A quantum dot of 16 unit cubes in three layers

Layer 1:
· · · ·
A B C ·
D E · ·

Layer 2:
· · · ·
F G H I
J K · ·

Layer 3:
· L · ·
M N O ·
· P · ·

Layers are stacked along z, with x to the right and y up the page. Bound the lowest eigenvalue λ of the continuum −∇² in the union of A to P, with ψ = 0 on its surface. Where is the coarse lower bound's slack?

Bounds are rounded outwards (lower ones down, upper ones up). Gaps come from the printed bounds.

Enlarging the dot lowers λ, so the enclosing 4×3×3 box gives λ ≥ π²(1/16 + 1/9 + 1/9) ≥ 2.810. The ball of the same volume 16, with a radius just under 1.5632, lies lower too (Faber–Krahn), so λ ≥ π²/1.5632² ≥ 4.038. Along a wall-to-wall chord of length ℓ, the kinetic energy is at least π²/ℓ² per unit probability. Summed over the axis-parallel chords through a point, 1/ℓ² is 1/9 + 1/9 + 1/9 = 1/3 in N; 1/16 + 1/9 + 1/4 = 61/144 in F and G; 1/9 + 1/9 + 1/4 = 17/36 in A and B; 1/9 + 1/4 + 1/4 = 11/18 in E and K; 1/4 + 1/4 + 1/4 = 3/4 in D and J; 1/16 + 1/9 + 1 = 169/144 in H; and no less in C, I, L, M, O and P. So λ ≥ π²/3 ≥ 3.289.

A plane section, which costs at least its own lowest level (certified separately), can replace two of the chords. Each cube then pays for its section and for the chord normal to it.

normal | sections and their lower bounds | a cheapest cube | λ ≥
x | BEGKLNP 3.47; ADFJM 4.69; CHO 10.96; I 19.73 | G: 3.47 + π²/16 | 4.08
y | ABCFGHIMNO 2.10; DEJKP 4.69; L 19.73 | N: 2.10 + π²/9 | 3.19
z | FGHIJK, ABCDE 4.69; LMNOP 6.55 | A: 4.69 + π²/9 | 5.78

The inscribed 2×2×2 box ABDEFGJK gives λ ≤ 3π²/4 ≤ 7.403. A better trial state mixes the normalized ground states of three boxes, each extended by zero: u₁ on ABDEFGJK (2×2×2, level 7.403), u₂ on ABCFGHMNO (3×1×3, level 12.07) and u₃ on BEGKNP (1×2×3, level 13.44). Where they overlap, (∫uᵢuⱼ, ∫∇uᵢ·∇uⱼ) is (0.394, 1.84) for u₁u₂; (0.486, 2.94) for u₁u₃; (0.429, 2.01) for u₂u₃. These are rounded to the safe side, and ψ = 10u₁ + 2u₂ + u₃ has ∫ψ² ≥ 132.196 and ∫|∇ψ|² ≤ 942.46, so λ ≤ 7.130.

Hersch's method gives each shared face its own number p, and adds p∫ψ² over that face to the energy on one side and −p∫ψ² on the other, which changes nothing in total. Each cube then separates into intervals with these Robin coefficients at their ends (∞ at walls), and λ is at least the lowest cube's level. The table gives each interval's two coefficients and its ground state, with rounded constants and coordinates measured within the cube, and adds up the exact levels, each rounded down.

cube | x ends: ground state | y | z | level ≥
A | (∞, −0.1): sin(1.50x) | (−0.1, ∞): sin(1.50(1−y)) | (∞, −0.3): sin(1.35z) | 2.26 + 2.26 + 1.82 = 6.34
B | (0.1, 2.2): sin(1.17(1−x) + 0.49) | (0.4, ∞): sin(1.79(1−y)) | (∞, −0.4): sin(1.26z) | 1.36 + 3.20 + 1.59 = 6.15
C | (−2.2, ∞): sinh(2.14(1−x)) | (∞, ∞): sin(πy) | (∞, −0.6): sin(1.05z) | −4.58 + 9.86 + 1.10 = 6.38
D | (∞, −0.2): sin(1.43x) | (∞, 0.1): sin(1.63y) | (∞, −0.4): sin(1.26z) | 2.05 + 2.66 + 1.59 = 6.30
E | (0.2, ∞): sin(1.69(1−x)) | (∞, −0.4): sin(1.26y) | (∞, −0.3): sin(1.35z) | 2.85 + 1.59 + 1.82 = 6.26
F | (∞, −0.4): sin(1.26x) | (0.4, ∞): sin(1.79(1−y)) | (0.3, 1.7): cos(1.20z − 0.24) | 1.59 + 3.20 + 1.44 = 6.23
G | (0.4, 2.2): sin(1.32(1−x) + 0.54) | (0.5, ∞): sin(1.84(1−y)) | (0.4, 0.8): cos(1.03z − 0.37) | 1.75 + 3.37 + 1.06 = 6.18
H | (−2.2, 3.6): sinh(2.19(1−x) + 0.70) | (∞, ∞): sin(πy) | (0.6, 0.6): cos(1.04z − 0.52) | −4.79 + 9.86 + 1.08 = 6.15
I | (−3.6, ∞): sinh(3.59(1−x)) | (∞, ∞): sin(πy) | (∞, ∞): sin(πz) | −12.93 + 9.86 + 9.86 = 6.79
J | (∞, −0.5): sin(1.17x) | (∞, −0.4): sin(1.26y) | (0.4, ∞): sin(1.79(1−z)) | 1.35 + 1.59 + 3.20 = 6.14
K | (0.5, ∞): sin(1.84(1−x)) | (∞, −0.5): sin(1.17y) | (0.3, 1.8): cos(1.22z − 0.24) | 3.37 + 1.35 + 1.48 = 6.20
L | (∞, ∞): sin(πx) | (−3.6, ∞): sinh(3.59(1−y)) | (∞, ∞): sin(πz) | 9.86 − 12.93 + 9.86 = 6.79
M | (∞, −1.3): sinh(0.978x) | (∞, ∞): sin(πy) | (−1.7, ∞): sinh(1.55(1−z)) | −0.96 + 9.86 − 2.42 = 6.48
N | (1.3, 2.2): cos(1.62x − 0.68) | (1.2, 3.6): sin(1.73(1−y) + 0.45) | (−0.8, ∞): sin(0.759(1−z)) | 2.60 + 2.99 + 0.57 = 6.16
O | (−2.2, ∞): sinh(2.14(1−x)) | (∞, ∞): sin(πy) | (−0.6, ∞): sin(1.05(1−z)) | −4.58 + 9.86 + 1.10 = 6.38
P | (∞, ∞): sin(πx) | (∞, −1.2): sinh(0.790y) | (−1.8, ∞): sinh(1.68(1−z)) | 9.86 − 0.63 − 2.82 = 6.41

Hence λ ≥ 6.14, set by J, which beats the planes' 5.78. Subdividing tightens this. Each row below uses the optimal p on its grid for the lower bound, and Rayleigh–Ritz with piecewise triquadratic functions for the upper one. Graded parts grow as 1:3:5 from both ends.

parts per side | numbers p | functions | lower | upper | gap/upper | time
1 | 24 | 51 | 6.23 | 6.75 | 7.7% | 10 ms
2 equal | 288 | 679 | 6.35 | 6.65 | 4.5% | 60 ms
4 equal | 2688 | 6735 | 6.47 | 6.62 | 2.3% | 1.0 s
4 graded | 2688 | 6735 | 6.514 | 6.607 | 1.4% | 1.0 s
6 graded | 9504 | 24311 | 6.554 | 6.601 | 0.71% | 11 s

With undivided cubes, the best p makes all 16 levels equal, and their Lagrange multipliers act as probabilities. On the best trial state the 16 inequalities have a total slack of 6.601 − 6.23 ≈ 0.37. The shares, uncertified, are:

cube | multiplier | trial probability | slack
G | 23.0% | 21.5% | 29.1%
K | 14.6% | 14.1% | 17.2%
F | 12.0% | 12.8% | 14.0%
B | 9.7% | 11.3% | 10.0%
J | 9.2% | 9.6% | 4.8%
E | 7.4% | 8.7% | 1.4%
A | 6.2% | 8.0% | 0.3%
D | 6.5% | 7.5% | 0.7%
N | 5.6% | 3.2% | 11.9%
H | 1.8% | 1.0% | 2.6%
P | 1.5% | 0.9% | 2.8%
M | 1.2% | 0.8% | 3.0%
C | 0.6% | 0.4% | 1.2%
O | 0.5% | 0.2% | 0.4%
L | 0.2% | <0.1% | 0.6%
I | <0.1% | <0.1% | <0.1%